Bounds on the spin states of a dimer of edge-sharing t₂g ions with five electrons

The cluster has six orbitals and five electrons, with model parameters in eV:
- ion A: orbitals xz, yz and xy at ε = 0, with xz and yz raised by 0.5; U = 3, J = 0.7
- ion B: orbitals xz, yz and xy at ε = −0.5, with xz and yz raised by 0.5; U = 3, J = 0.7
Each atom has Σ εᵢnᵢ + U Σ nᵢ↑nᵢ↓, plus Kanamori's (U − 5J/2)nᵢnⱼ − 2J Sᵢ·Sⱼ + J(c†ᵢ↑c†ᵢ↓cⱼ↓cⱼ↑ + h.c.) for each pair of its orbitals. The hopping −t Σσ (c†ᵢσ cⱼσ + h.c.) has t = 0.8 for A(xy)–B(xy); t = −0.2 for A(xz)–B(yz) and A(yz)–B(xz).

E(S) is this finite model's lowest energy with total spin S, measured from 3.6 eV, the rounded minimum without hopping. Which spin is lowest, and how much of the Hilbert space does a proof need?

Bounds are rounded outwards (lower ones down, upper ones up). Unless stated otherwise, differences and percentages come from the printed numbers.

Write n(s) for an atom with n electrons and spin s. The atomic multiplets used below are
- A: 1(1/2) at 0.5; 2(1) at 1.4 and 1.9; 2(0) at 2.8; 3(3/2) at 3.7; 3(1/2) at 5.640, 5.8 and 7.360; 4(1) at 9.9
- B: 1(1/2) at 0; 2(1) at 0.4 and 0.9; 2(0) at 1.8; 3(3/2) at 2.2; 3(1/2) at 4.140 and 4.3; 4(1) at 7.9

Sort the states of spin S into classes by the multiplet on each atom. If a state's parts have lengths xₖ, then ⟨H⟩ ≥ Σ fₖxₖ² − 2Σ τₖₗxₖxₗ, where fₖ is class k's atomic energy and τₖₗ, for l < k, is the norm of the hopping between two classes. So this comparison matrix's lowest eigenvalue bounds E(S) from below. H also conserves the parity of the electron count in each of {A(xz), B(yz)}, {A(yz), B(xz)} and {A(xy), B(xy)}, so each parity sector can have its own matrix, and E(S) is at least the least of their bounds. Numerically a lowest state lies in (even, odd, even) for S = 1/2, (odd, even, even) for S = 3/2 and (even, even, odd) for S = 5/2. There the matrix has 40 classes for S = 1/2, 16 classes for S = 3/2 and two classes for S = 5/2, of which the table lists the main ones.

class | A B | f | τ to earlier rows, S = 1/2 | τ to earlier rows, S = 3/2 | τ to earlier rows, S = 5/2 | x² at the bound, S = 1/2 | true weight
1 | 2(1) 3(3/2) | 0 | – | – | no such state | 0.792 | 0.851
2 | 2(1) 3(3/2) | 0.5 | no such state | no such state | – | – | –
3 | 3(3/2) 2(1) | 0.5 | 0.0667 to 1 | 0.133 to 1 | no such state | 0.050 | 0.026
4 | 3(3/2) 2(1) | 1 | no such state | no such state | 0.800 to 2 | – | –
5 | 2(0) 3(3/2) | 1.4 | no such state | – | no such state | – | –
6 | 3(3/2) 2(0) | 1.9 | no such state | – | no such state | – | –
7 | 2(1) 3(1/2) | 2.1 | 0.249 to 3 | 0.197 to 3, 0.224 to 6 | no such state | 0.013 | 0.004
8 | 2(1) 3(1/2) | 2.44 | 0.821 to 3 | 0.649 to 3, 0.503 to 6 | no such state | 0.009 | 0.003
9 | 3(1/2) 2(1) | 2.6 | 0.249 to 1, 0.100 to 7, 0.290 to 8 | 0.197 to 1, 0.224 to 5, 0.200 to 7, 0.581 to 8 | no such state | 0.015 | 0.009
10 | 3(1/2) 2(1) | 2.94 | 0.821 to 1, 0.290 to 7, 0.0209 to 8 | 0.649 to 1, 0.503 to 5, 0.581 to 7, 0.0419 to 8 | no such state | 0.058 | 0.057
11 | 2(0) 3(1/2) | 3.5 | 0.231 to 9, 0.503 to 10 | no such state | no such state | 0.007 | 0.004
12 | 3(1/2) 2(1) | 4.66 | 0.423 to 1, 0.149 to 7, 0.0407 to 8, 0.259 to 11 | 0.334 to 1, 0.259 to 5, 0.299 to 7, 0.0814 to 8 | no such state | 0.007 | 0.007
13 | 1(1/2) 4(1) | 4.8 | 0.924 to 1, 0.327 to 7, 0.0889 to 8, 0.566 to 11 | 0.730 to 1, 0.566 to 5, 0.653 to 7, 0.178 to 8 | no such state | 0.031 | 0.031
14 | 4(1) 1(1/2) | 6.3 | 0.924 to 3, 0.327 to 9, 0.0889 to 10, 0.0458 to 12 | 0.730 to 3, 0.566 to 6, 0.653 to 9, 0.178 to 10, 0.0915 to 12 | no such state | 0.002 | 0.0008
the rest | … | … | … | … | … | 0.016 | 0.007

With their entries unrounded, the whole matrices' lowest eigenvalues are at least −0.519, −0.418 and −0.089. Next, keep all states below a cut in f. Alone they give an upper bound. Keeping their coupling to the rest, whose own block is replaced by floors from its comparison matrix, gives a lower bound. For S = 1/2 the cuts keep 5, 33, 147 and 202 of 210 states. The last row is a verified diagonalization, and the others took 0.7 s in all.

method | E(1/2) | E(3/2) | E(5/2)
classes by charge alone | ≥ −1.452 | ≥ −1.230 | ≥ −0.589
classes by multiplet | ≥ −0.519 | ≥ −0.418 | ≥ −0.089
classes by multiplet and parity | ≥ −0.519 | ≥ −0.418 | ≥ −0.089
cut at 1 eV | [−0.519, −0.008] | [−0.418, −0.033] | [−0.089, −0.070]
cut at 3 eV | [−0.519, −0.246] | [−0.376, −0.200] | [−0.089, −0.088]
cut at 6 eV | [−0.485, −0.471] | [−0.375, −0.362] | [−0.089, −0.088]
cut at 10 eV | [−0.482, −0.480] | [−0.375, −0.374] | [−0.089, −0.088]
all states | [−0.4819, −0.4818] | [−0.3743, −0.3742] | [−0.0882, −0.0881]

For S = 1/2 the multiplet bound in the sector shown misses the last row's upper end by 0.0372 eV, or 7.7% of |E(1/2)|, which measures the gain from hopping. Making the true state's couplings between classes all negative accounts for 22% of the unrounded slack; that part is interference around loops of classes. The ground state is a doublet, and the quartet is 107.5 to 107.7 meV higher. Given its upper bound, the rows down to classes by multiplet already exclude the other spins shown. Successive intervals from S = 1/2 are in the ratio 1 : 2.66, where a Heisenberg coupling gives 1 : 5/3 and pure double exchange gives equal ones.

With every hopping scaled, the bound by multiplet and parity and a numerical eigenvector give these brackets.

factor | E(1/2) | E(3/2) | E(5/2) | width/|E(1/2)|
0.25 | [−0.03106, −0.03096] | [−0.02161, −0.02142] | [−0.00496, −0.00495] | 0.32%
0.5 | [−0.1250, −0.1232] | [−0.0906, −0.0876] | [−0.01926, −0.01925] | 1.5%
1.5 | [−1.242, −1.041] | [−1.025, −0.877] | [−0.47577, −0.47576] | 19%
2 | [−2.250, −1.753] | [−1.810, −1.542] | [−0.86942, −0.86941] | 28%